A one-dimensional cluster A₆B with contact forces

The real line holds six bosons A of mass 2 and one particle B of mass 1. H = Σpᵢ²/2mᵢ + Σgᵢⱼδ(xᵢ − xⱼ) over 21 pairs (ħ = 1), where g(AA) = −2 and g(AB) = −3. Is A₆B stable, and where is the bottom E of its spectrum?

Decimal bounds, including those on the margin of stability, are rounded outwards (lower ones down, upper ones up). Percentages come from the printed bounds.

A pair of reduced mass μ has the cusp exp(−κ|x|), with κ = −μg: κ(AA) = 2 × 1 = 2 and κ(AB) = 3 × 2/3 = 2. So A₂ is bound at −½ × 2 × 2 = −2 and AB is bound at −½ × 2 × 3 = −3.

Hall–Post: the internal kinetic energy is the sum of the pairs' relative ones with weights (mᵢ + mⱼ)/13, and each weight divides that pair's energy. That gives E ≥ −15 × 2/(4/13) − 6 × 3/(3/13) = −351/2 = −175.5000.

Barta: E is at least the least Hψ/ψ of any positive ψ. The product ψ of the 21 cusps cancels every δ, and decays in each gap at the rate a = Σκ of the pairs spanning it. With vᵢ = −∂ᵢ ln ψ/mᵢ, the four orderings up to reflection have
ordering | a | v | Hψ/ψ = −Σ½mv² | probability
AAAAAAB | 12, 20, 24, 24, 20, 12 | −6, −4, −2, 0, 2, 4, 12 | −36 − 16 − 4 − 4 − 16 − 72 = −148 | 2/7
AAAAABA | 12, 20, 24, 24, 20, 12 | −6, −4, −2, 0, 2, 8, 6 | −36 − 16 − 4 − 4 − 32 − 36 = −128 | 2/7
AAAABAA | 12, 20, 24, 24, 20, 12 | −6, −4, −2, 0, 4, 4, 6 | −36 − 16 − 4 − 8 − 16 − 36 = −116 | 2/7
AAABAAA | 12, 20, 24, 24, 20, 12 | −6, −4, −2, 0, 2, 4, 6 | −36 − 16 − 4 − 4 − 16 − 36 = −112 | 1/7
The least value, in AAAAAAB, proves E ≥ −148. The probabilities go as 1/Πa, halved for AAABAAA with no separate mirror image, and averaging gives E ≤ −128.

The v need not be a gradient. Squaring ∂ᵢ + mᵢvᵢ proves E ≥ −max Σ½mv² whenever the separation speeds of two neighbours, before and after their exchange, add up to at least −2g: 4 for AA and 6 for AB. The optimum rounds to this, with v reversed and negated in mirror images.
ordering | v | Σ½mv²
AAAAAAB | −5.87, −3.87, −1.87, 0.13, 2.13, 4.13, 10.43 | 128.93385
AAAAABA | −6.03, −4.03, −2.03, −0.03, 1.97, 6.95, 6.65 | 128.97825
AAAABAA | −6.18, −4.18, −2.18, −0.18, 3.48, 4.5, 6.5 | 129.0048
AAABAAA | −6.34, −4.34, −2.34, 0, 2.34, 4.34, 6.34 | 129.0136
In AAAAAAB, for instance, AA has 2 × 2 = 4 and AB has 6.3 − 0.3 = 6 with AAAAABA. Hence E ≥ −129.0136.

For an upper bound, let the rate in a gap depend freely on the two groups that it separates: a = 12.4 for A–A₅B, 10.7 for B–A₆, 20.5 for A₂–A₄B, 19.5 for AB–A₅, 24.4 for A₃–A₃B and 24.1 for A₂B–A₄.
ordering | probability, rounded to sum to 1 | v | Σ½mv² | contacts Σga
AAAAAAB | 0.3237 | −6.2, −4.05, −1.95, 0.15, 2.3, 4.4, 10.7 | 140.6 | −24.8 − 41 − 48.8 − 48.2 − 39 − 32.1 = −233.9
AAAAABA | 0.2794 | −6.2, −4.05, −1.95, 0.15, 2.3, 7.1, 6.2 | 127.6 | −24.8 − 41 − 48.8 − 48.2 − 58.5 − 37.2 = −258.5
AAAABAA | 0.2657 | −6.2, −4.05, −1.95, 0.15, 3.6, 4.05, 6.2 | 120.0 | −24.8 − 41 − 48.8 − 72.3 − 61.5 − 24.8 = −273.2
AAABAAA | 0.1312 | −6.2, −4.05, −1.95, 0, 1.95, 4.05, 6.2 | 117.3 | −24.8 − 41 − 73.2 − 73.2 − 41 − 24.8 = −278
The unrounded entries give E ≤ −128.5793, and sums of 3, 8 and 24 such functions, which lack in–out correlation between identical particles, give −128.5970, −128.6179 and −128.6329 (1.0 s).

Against E ≤ −128.6329, relative gaps are 36% for Hall–Post, 15% for Barta and 0.27% for the unrounded v, whose bound is −128.9738 (10 ms). Uncertified, the optimum's multipliers (and the trial state) give probability 0.350 (0.327) to AAAAAAB, 0.274 (0.279) to AAAAABA and 0.253 (0.264) to AAAABAA, the trial state's three likeliest orderings, while ⟨δ⟩ is 5.47 (5.51) for AA and 5.21 (5.12) for AB.

The same bound on the fragments gives thresholds of at least −82.3541 for A + A₅B, −70 for B + A₆, at least −50.4445 for A₂ + A₄B, −43 for AB + A₅, at least −33.2463 for A₃ + A₃B and at least −30.7621 for A₂B + A₄. So A₆B is stable, by at least 46.2788, or about 36% of |E|.